Closed-form bounds for a benzenoid C₃₀H₁₈ hydrocarbon of seven rings in the Hubbard model

The molecule is C₃₀H₁₈, with the SMILES c1ccc2c(c1)ccc1c2c2ccccc2c2ccc3ccc4ccccc4c3c21. Its 30 carbons, numbered in that order, have one π orbital each, and the 36 bonds are 1–2–3–4–5–6, 7–8–…–30, 1–6, 4–10, 5–7, 9–30, 11–16, 17–30, 20–29 and 23–28. The Hamiltonian is H = −t Σ hᵢⱼ + U Σ nᵢ↑nᵢ↓, where hᵢⱼ = Σσ (c†ᵢσ cⱼσ + h.c.) hops along a bond. Here t = 1 and U = 2.4, so energies are in units of t.

We bracket E₀, the lowest energy of this finite lattice model with 30 π electrons, from the bond graph and its spectrum. Working figures are rounded, while bounds come from interval arithmetic.

Bounds are rounded outwards (lower ones down, upper ones up), and working figures to the nearest. Gaps and percentages come from the printed bounds.

The graph is bipartite, with the 15 atoms 1, 3, 5, 8, 10, 12, 14, 16, 18, 20, 22, 24, 26, 28 and 30 on one sublattice and 15 on the other, so by Lieb's theorem the ground state has spin 0. Its adjacency matrix A has no zero eigenvalues, and the eigenvalues are ±x, where y = x² solves y¹⁵ − 36y¹⁴ + 576y¹³ − … − 1296 = 0. So x = 2.6204, 2.3766, 2.1697, 1.9412, 1.7453, 1.5569, 1.4142, 1.3587, 1.2596, 1.0931, 1, 0.8793, 0.7432, 0.5615 and 0.5203. Dropping the repulsion gives E₀ ≥ −2Σx ≥ −42.481.

At half filling the repulsion equals 1.2Σ(nᵢ − 1)². Shared equally among each atom's bonds, it leaves 36 dimers, whose lowest states are singlets at w/2 − √(w²/4 + 4), with w the mean of 2.4/degree over the two ends.

degrees | bonds | w | energy ≥
2 and 2 | 12 | 6/5 | −1.4881
2 and 3 | 12 | 1 | −1.5616
3 and 3 | 12 | 4/5 | −1.6397

These add up to −56.2728, worse than dropping the repulsion. Give each atom all of its repulsion and half of each hop. Its d neighbours act as one orbital with hopping √d/2, so that star's lowest energy is 0.6 − √(0.36 + d). With 18 of degree 2 and 12 of degree 3, E₀ ≥ −18×0.9363 − 12×1.2331 = −31.6506.

Langer and Mattis's bound splits H − 18 by spin, into two copies of Tσ + 0.6Σsᵢ(nᵢσ − ½), where Tσ is one spin's hopping and sᵢ = 2nᵢ,−σ − 1 = ±1 is conserved. With s the diagonal matrix of those signs, each is at least −½tr√(A² + 0.36 − 0.6(As + sA)). Changing sign on one sublattice reverses only the last term, so by concavity it can be dropped:
E₀ ≥ 18 − tr√(A² + 0.36) ≈ 18 − 2(2.6882 + 2.4512 + 2.2511 + 2.0318 + 1.8456 + 1.6685 + 1.5362 + 1.4853 + 1.3952 + 1.2469 + 1.1662 + 1.0645 + 0.9552 + 0.8218 + 0.7942) = −28.8038, and the certified bound is E₀ ≥ −28.804.

For upper bounds, let the two spins fill the negative levels of −A with opposite staggered potentials ±Δ. At Δ = 0.3, with ω = √(x² + Δ²), each eigenvalue ±x contributes −x²/ω to the hopping energy and Δ/ω to the total staggered moment.

x | eigenvalues | ω | x²/ω | Δ/ω
2.6204 | 2 | 2.6375 | 2.6034 | 0.1137
2.3766 | 2 | 2.3955 | 2.3578 | 0.1252
2.1697 | 2 | 2.1903 | 2.1493 | 0.1370
1.9412 | 2 | 1.9642 | 1.9185 | 0.1527
1.7453 | 2 | 1.7709 | 1.7201 | 0.1694
1.5569 | 2 | 1.5855 | 1.5288 | 0.1892
1.4142 | 2 | 1.4457 | 1.3834 | 0.2075
1.3587 | 2 | 1.3914 | 1.3268 | 0.2156
1.2596 | 2 | 1.2948 | 1.2254 | 0.2317
1.0931 | 2 | 1.1335 | 1.0541 | 0.2647
1.0000 | 2 | 1.0440 | 0.9579 | 0.2874
0.8793 | 2 | 0.9291 | 0.8322 | 0.3229
0.7432 | 2 | 0.8015 | 0.6891 | 0.3743
0.5615 | 2 | 0.6366 | 0.4953 | 0.4713
0.5203 | 2 | 0.6006 | 0.4507 | 0.4995

The hopping energy is −41.3856, and the moment per atom is m = 0.25081. Each atom's double occupancy is (1 − mᵢ²)/4, and uneven moments only lower the total, so this spin-density wave's repulsion is at most 18(1 − m²) ≈ 16.8677, and E₀ ≤ −24.517. A self-consistent unrestricted determinant reaches −24.535, with |n↑ − n↓| = 0.34 (7, 21, 22), 0.33 (19), 0.32 (6, 8, 24), 0.31 (3, 18, 27), 0.30 (12), 0.29 (2, 15), 0.28 (1, 25, 26), 0.27 (13, 14), 0.26 (10), 0.25 (29), 0.24 (17, 30), 0.23 (9), 0.22 (16, 20, 28) and 0.21 (4, 5, 11, 23) on the atoms in brackets.

The free determinant Φ can also be mixed with Σ(nᵢ↑ − ½)(nᵢ↓ − ½)Φ. Φ's bond orders pᵢⱼ = (sign A)ᵢⱼ run from 0.447 on 16–17 to 0.767 on 21–22. Before rounding, they have Σp⁴ = 5.079 over all pairs and Σp³ = 7.886 over bonds. By Wick's theorem the new state has norm² v = (30 + 2×5.079)/16 = 2.510, and lies (42.480 + 2×7.886)/(4v) = 5.802 above Φ. This two-state mixture has about −24.480 + 2.901 − √(2.901² + 5.76v), and gives E₀ ≤ −26.361.

With the two-state mixture, −28.804 ≤ E₀ ≤ −26.361, a gap of 9.3% of that state's binding energy from separate atoms. Redoing the closed-form constructions at other U, with Δ retuned (to 0, the free determinant, for U ≤ 2), gives:

U | E₀ ≥ | ≤ spin-density wave | ≤ two-state mixture | gap to the best of these
0.5 | −38.938 | −38.730 | −38.836 | 0.26%
1 | −35.795 | −34.980 | −35.384 | 1.2%
2 | −30.564 | −27.480 | −28.875 | 5.8%
4 | −23.186 | −16.507 | −16.548 | 40%
8 | −15.077 | −8.786 | 7.420 | 72%
16 | −8.511 | −4.472 | 54.908 | 90%